The Lipkin–Meshkov–Glick model with 8 fermions: bounds from sums of squares

Eight fermions occupy two 8-fold levels a distance 60 apart, in the multiplet of largest quasi-spin. They have the pair-scattering term −(S₊² + S₋²)/2, an exchange term −2 (S_x² + S_y²) and a one-body mixing −0.4 S_x. On the 9 states of S = 4, with [S_x, S_y] = iS_z,
H = −3 S_x² − S_y² − 0.4 S_x + 60 S_z.
Bound the lowest eigenvalue E.

Bounds are rounded outwards (lower ones down, upper ones up). Gaps and percentages come from the printed numbers, unless stated otherwise.

A coherent state along the unit vector n has ⟨S_x²⟩ = 14 n_x² + 2, so ⟨H⟩ = −42 n_x² − 14 n_y² − 1.6 n_x + 240 n_z − 8. At n = (0.01, 0, −√0.9999), E ≤ −248.008. At the unrounded minimum the curvatures of ⟨H⟩/S are 39.005 and 53.003, so harmonic fluctuations would lower its −248.0082 by (√53.003 − √39.005)²/4, to −248.2760 (uncertified). With m the projection on the unrounded best n, the states m = 3 and 2 lie 46.0 and 96.0 above m = 4, and |⟨4|H|2⟩| ≈ 5.29. Mixing m ≥ 2 gives E ≤ −248.2988 and m ≥ 0 gives E ≤ −248.3001.

Berezin–Lieb. H is an integral over coherent-state projectors, which resolve the identity, of a function found by S_x → 5 n_x and S_x² → 5·5.5 n_x² − 2.5. So E is at least that function's minimum on the sphere. The function is −82.5 n_x² − 27.5 n_y² − 2 n_x + 300 n_z + 10. Adding 150.15 (n² − 1) and completing squares, E ≥ 10 − 150.15 − 1²/67.65 − 150²/150.15 ≥ −290.015.

Real squares. Adding 6.7 times the Casimir S_x² + S_y² + S_z² = 20 gives H + 134 = 3.7 S_x² + 5.7 S_y² + 6.7 S_z² − 0.4 S_x + 60 S_z. Completing each square, E ≥ −134 − 0.2²/3.7 − 30²/6.7 ≥ −268.340. Equality would need the sharp values S_x ≈ 0.0541, S_y = 0 and S_z ≈ −4.48, against ΔS_x ΔS_y ≥ |⟨S_z⟩|/2 ≈ 2.24.

Complex squares are positive too, and bring in the commutators:
A = 3.914 S_x − 4.81 iS_y − 0.15, A†A = 15.319396 S_x² + 23.1361 S_y² − 1.1742 S_x + 18.82634 S_z + 0.0225,
B = 6.914 S_z − 0.1 iS_y + 27.595, B†B = 0.01 S_y² + 47.803396 S_z² − 0.6914 S_x + 381.58366 S_z + 761.484025.
With 6.914 times the Casimir,
H + 138.28 = 3.914 S_x² + 5.914 S_y² + 6.914 S_z² − 0.4 S_x + 60 S_z = A†A/3.914 + B†B/6.914 + r S_y² − 0.15²/3.914 − 27.595²/6.914,
where r = 5.914 − 4.81²/3.914 − 0.1²/6.914 ≈ 0.0014 > 0. So E ≥ −138.28 − 0.15²/3.914 − 27.595²/6.914 ≥ −248.423.

Diagonalization gives E ≤ −248.300186, which is about 0.292 below the best coherent state's −248.0082. Gaps are shares of that 0.292. The ground state's unrounded moments give ⟨A†A/3.914⟩ ≈ 0.035, ⟨B†B/6.914⟩ ≈ 0.085 and ⟨r S_y²⟩ ≈ 0.0025. The harmonic estimate is too high by 8.3%. The best sums of squares of polynomials of degree d in the spin give these bounds, beside the (uncertified) moments of their dual solutions. Each row has its own certificate, which isn't printed, so d = 1 can beat the rounded squares above.
d | operators | E ≥ | gap | ⟨S_x²⟩ | ⟨S_y²⟩ | ⟨S_z²⟩ | ⟨S_x⟩ | ⟨S_z⟩ | time
1 | 4 | −248.419883 | 41% | 2.45 | 1.62 | 15.92 | 0.04 | −3.99 | 20 ms
2 | 9 | −248.300187 | 0.00034% | 2.31 | 1.73 | 15.96 | 0.04 | −3.99 | 50 ms
exact | – | −248.300187 | – | 2.31 | 1.73 | 15.96 | 0.04 | −3.99 | –

For other spins, with the linear terms multiplied by S/4, the energy, that scale and each method's gap are below. The row S = 4 uses the figures above, and the others unrounded ones.
S | E ≤ | scale | Berezin–Lieb | real squares | d = 1 | d = 2
2 | −64.117 | 0.115 | 17265% | 8135% | 98% | ≤0.01%
4 | −248.300 | 0.292 | 14286% | 6863% | 41% | 0.00034%
8 | −976.688 | 0.655 | 13039% | 6352% | 19% | ≤0.01%
16 | −3873.524 | 1.39 | 12460% | 6121% | 9.1% | ≤0.01%